The Ising ferromagnet in a field on a three-dimensional net with coordination 4 and 7, from its Lee–Yang zeros

The infinite net has sites A, B and C in each cell (r₁,r₂,r₃). The bonds are A–A(0,1,0), A–A(0,0,1), A–B, A–C, A–C(0,−1,−1), B–B(0,1,0), B–C(−1,0,0), C–C(0,1,0), C–C(0,0,1) and their translates, where a bare letter means cell 0. Relative to all spins up, each bond of unlike spins has weight u = e^(−2βJ) = 2/3, and each down spin z = e^(−2βh) = 1/2. Bound p = lim (ln Z)/N per site.

Bounds are rounded outwards (lower ones down, upper ones up), and the table's gaps come from the printed numbers.

By Lee and Yang all zeros lie at z = e^(iθ), so p is the mean of g(x) = ½ ln(1/4 + (1/2)x) over x = 2 − 2cos θ in [0, 4], and g's derivatives alternate in sign. The cluster expansion p = Σ bₖzᵏ gives cₖ = ⟨cos kθ⟩ = −k bₖ, and then ⟨x⟩ = 2 − 2c₁, ⟨x²⟩ = 6 − 8c₁ + 2c₂, and so on.

A cell has one site of coordination 4 and two sites of coordination 7, nine bonds, no triangles and 14 four-rings. Expanding the density of down spins on Weitz's tree of self-avoiding walks gives, per cell of three sites:
3b₁ = u⁴ + 2u⁷, so c₁ = −688/6561
3b₂ = u⁶ − (3/2)u⁸ + 2u⁹ − 2u¹¹ + 6u¹² − 7u¹⁴, so c₂ ≈ −0.05362
3b₃ = u⁸ − 4u¹⁰ + 4u¹¹ + (10/3)u¹² − 10u¹³ + 13u¹⁴ + 6u¹⁵ − 28u¹⁶ + 30u¹⁷ + 15u¹⁸ − 72u¹⁹ + (128/3)u²¹, so c₃ ≈ −0.02248
3b₄ = u¹⁰ − (15/2)u¹² + 6u¹³ + 17u¹⁴ − 30u¹⁵ + (77/4)u¹⁶ + 44u¹⁷ − 115u¹⁸ + 82u¹⁹ + 152u²⁰ − 344u²¹ + 87u²² + 384u²³ − 621u²⁴ − 142u²⁵ + 786u²⁶ − (639/2)u²⁸, so c₄ ≈ −0.01374
3b₅ = u¹² − 12u¹⁴ + 8u¹⁵ + 46u¹⁶ − 68u¹⁷ − 9u¹⁸ + 204u¹⁹ − (1614/5)u²⁰ + 40u²¹ + 799u²² − 1316u²³ − 22u²⁴ + 2746u²⁵ − 3390u²⁶ − 1608u²⁷ + 6531u²⁸ − 4046u²⁹ − 5076u³⁰ + 9966u³¹ + 1455u³² − 8604u³³ + (13392/5)u³⁵, so c₅ ≈ −0.01168
The next cₖ are about −0.0106, −0.00928.

For k = 0, 1, …, the moments mₖ = ⟨xᵏ⟩ begin 1, 14498/6561, then about 6.73165, 22.5474, 79.0740, 284.945. The means of (4 − x)xᵏ begin 11746/6561, then about 2.10724, 4.37924, 11.1155, 31.3511. These means, and the rules and series below, use the unrounded cₖ.

A Gauss, Radau or Lobatto rule replaces the spectrum by a few weighted nodes with the same moments up to order K, fixing none, one or both ends of x's range as nodes. The others are the roots of a polynomial that is orthogonal under the weight which vanishes at those ends. The rule integrates a Hermite interpolant of g, whose remainder has one sign, so rules with a node at 0 give lower bounds and the others upper bounds.
K = 1: Lobatto gives 0.44757 g(0) + 0.5524 g(4) ≈ −0.3102 + 0.2240, so p ≥ −0.087.
   Gauss gives g(2.210), so p ≤ 0.152.
K = 2: Radau gives 0.27464 g(0) + 0.7254 g(3.046) ≈ −0.1904 + 0.2077, so p ≥ 0.017.
   Radau gives 0.634186 g(1.17705) + 0.3658 g(4) ≈ −0.0558 + 0.1483, so p ≤ 0.093.
K = 3: Lobatto gives 0.1941 g(0) + 0.5276 g(2.078) + 0.2783 g(4) ≈ −0.135 + 0.067 + 0.113, so p ≥ 0.045.
   Gauss, from the roots of x² − 4.1499x + 2.4385, gives 0.4507 g(0.7086) + 0.5493 g(3.441) ≈ −0.1135 + 0.1863, so p ≤ 0.073.
K = 4: Radau, from the roots of x² − 5.091x + 5.305, gives 0.1484 g(0) + 0.4064 g(1.462) + 0.4452 g(3.629) ≈ −0.103 − 0.004 + 0.161, so p ≥ 0.054.
   Radau, from the roots of x² − 3.1391x + 1.2488, gives 0.3436 g(0.4674) + 0.43391 g(2.6717) + 0.2225 g(4) ≈ −0.1248 + 0.1000 + 0.0902, so p ≤ 0.066.

Gaps are relative to the last row's midpoint, p ≈ 0.0604.
K | p ≥ | p ≤ | gap/p
5 | 0.0580 | 0.0626 | 7.6%
6 | 0.0593 | 0.0614 | 3.5%
7 | 0.05996 | 0.06081 | 1.4%
These rules and 7 exact moments took 2 s. Up to K = 1 the lower rules don't beat the trivial p ≥ 0. The cluster expansion begins with about 0.052431 + 0.0067027 + 0.00093683 + 0.00021476 ≈ 0.06029. Over a range of z, until the bounds grow wide, K = 7 gives:
z | p ≥ | p ≤
1/10 | 0.010762 | 0.010763
1/4 | 0.028022 | 0.028027
1/2 | 0.05996 | 0.06081
3/4 | 0.088 | 0.108

The magnetization is M = ⟨(3/4)/(1/4 + (1/2)x)⟩. That function's derivatives have the opposite signs, so the K = 7 rules swap sides and give 0.853 ≤ M ≤ 0.867. Using only |cₖ| ≤ 1 beyond order 7 would leave a gap of 0.0018 in p, 2.1 times the one in the row K = 7.